Casimir bounds for spins 1/2 on a butterfly

All 4 sites have spin s = 1/2. H = Σ J Sᵢ·Sⱼ over 5 bonds:
J = 3 on 1–3, 1–4, 2–3, 2–4
J = 1 on 1–2
Bound E₀, the lowest of its 16 energies, by splitting H into solvable pieces.

Bounds are rounded outwards (lower ones down, upper ones up). Gaps come from the printed bounds.

If H is a sum of pieces, E₀ is at least the sum of their lowest eigenvalues. S(A) sums the spins on the sites A, so S(A)² = Σ s(s+1) + 2Σ Sᵢ·Sⱼ. Two such spins of sizes a and b, coupled to c (written a ⊗ b → c), have S(A)·S(B) = [c(c+1) − a(a+1) − b(b+1)]/2. Images are under the 4 symmetries generated by (3 4) and (1 2).

Minimizing each bond, E₀ ≥ −(1/2)×(1/2 + 1) − 4×3×(1/2)×(1/2 + 1) = −9.75. That would need S₁·S(2,3,4) = −3×0.75 = −2.25, below its minimum −1.25.

A star is a site with some of its neighbours. A linear program shares the couplings among stars:
  0.5 S₁·S(2,3,4) ≥ −0.5×(1/2)×(3/2 + 1) = −0.625; likewise S₂·S(1,3,4)
  2.5 S₁·S(3,4) ≥ −2.5×(1/2)×(1 + 1) = −2.5; likewise S₂·S(3,4)
Pairs in several pieces get their full J: 2×0.5 = 1 on 1–2; 2.5 + 0.5 = 3 on 1–3 (and pairs equivalent by symmetry). So E₀ ≥ −2×0.625 − 2×2.5 = −6.25. No weights do better: ⟨Sᵢ·Sⱼ⟩ = −0.25 on 1–2; −0.5 on 1–3, 1–4, 2–3, 2–4 obeys all such inequalities at this energy. But it makes S(1,2,3)² = 2.25 + 2×(−0.25 − 2×0.5) = −0.25, below its minimum 0.75.

Adding triangles:
  1.5 S(1,2,3)² ≥ 1.5×(1/2)×(3/2) = 1.125; likewise S(1,2,4)²
  −5 S₁·S₂ ≥ −5×(1/2)×(1/2) = −1.25
Pairs in several pieces get their full J: 2×3 − 5 = 1 on 1–2 (and pairs equivalent by symmetry). Subtract the squares' s(s+1) terms, 9×0.75 = 6.75. So E₀ ≥ 2×1.125 − 1.25 − 6.75 = −5.75.

Any state's mean energy bounds E₀ from above. A collinear state with 3, 4 down frustrates 1–2 and gives −4×0.75 + 0.25 = −2.75. In a coupled state Sᵢ acts as gᵢS(A) (projection theorem), with g = 1 at first. Joining A to B adds the energy K times the product S(A)·S(B), where K = Σ J gᵢgⱼ over the bonds between them:
  Align S(1,2) to 1: g = 1/2, inner bonds 1×0.25 = 0.25.
  Align S(3,4) to 1: g = 1/2.
  S(1,2) with S(3,4), 1 ⊗ 1 → 0: product (0 − 2 − 2)/2 = −2, K = 4×3×(1/2)×(1/2) = 3, energy −6.
So E₀ ≤ 0.25 − 6 = −5.75, with S = 0.

method | certified E₀ | relative gap to −5.7500
5 bonds | ≥ −9.7500 | 70%
+ 10 stars | ≥ −6.2500 | 8.7%
+ 2 triangles | ≥ −5.7500 | 0
SDP, ⟨O†O⟩ ≥ 0 for O linear in the spins (3 moments, <0.1 s) | ≥ −8.2501 | 43%
SDP, O quadratic (5 moments, <0.1 s) | ≥ −5.75001 | <0.001%
collinear | ≤ −2.7500 | 52%
coupled | ≤ −5.7500 | 0

The bounds meet: E₀ = −5.75 exactly, and the coupled state minimizes every piece of the last split at once.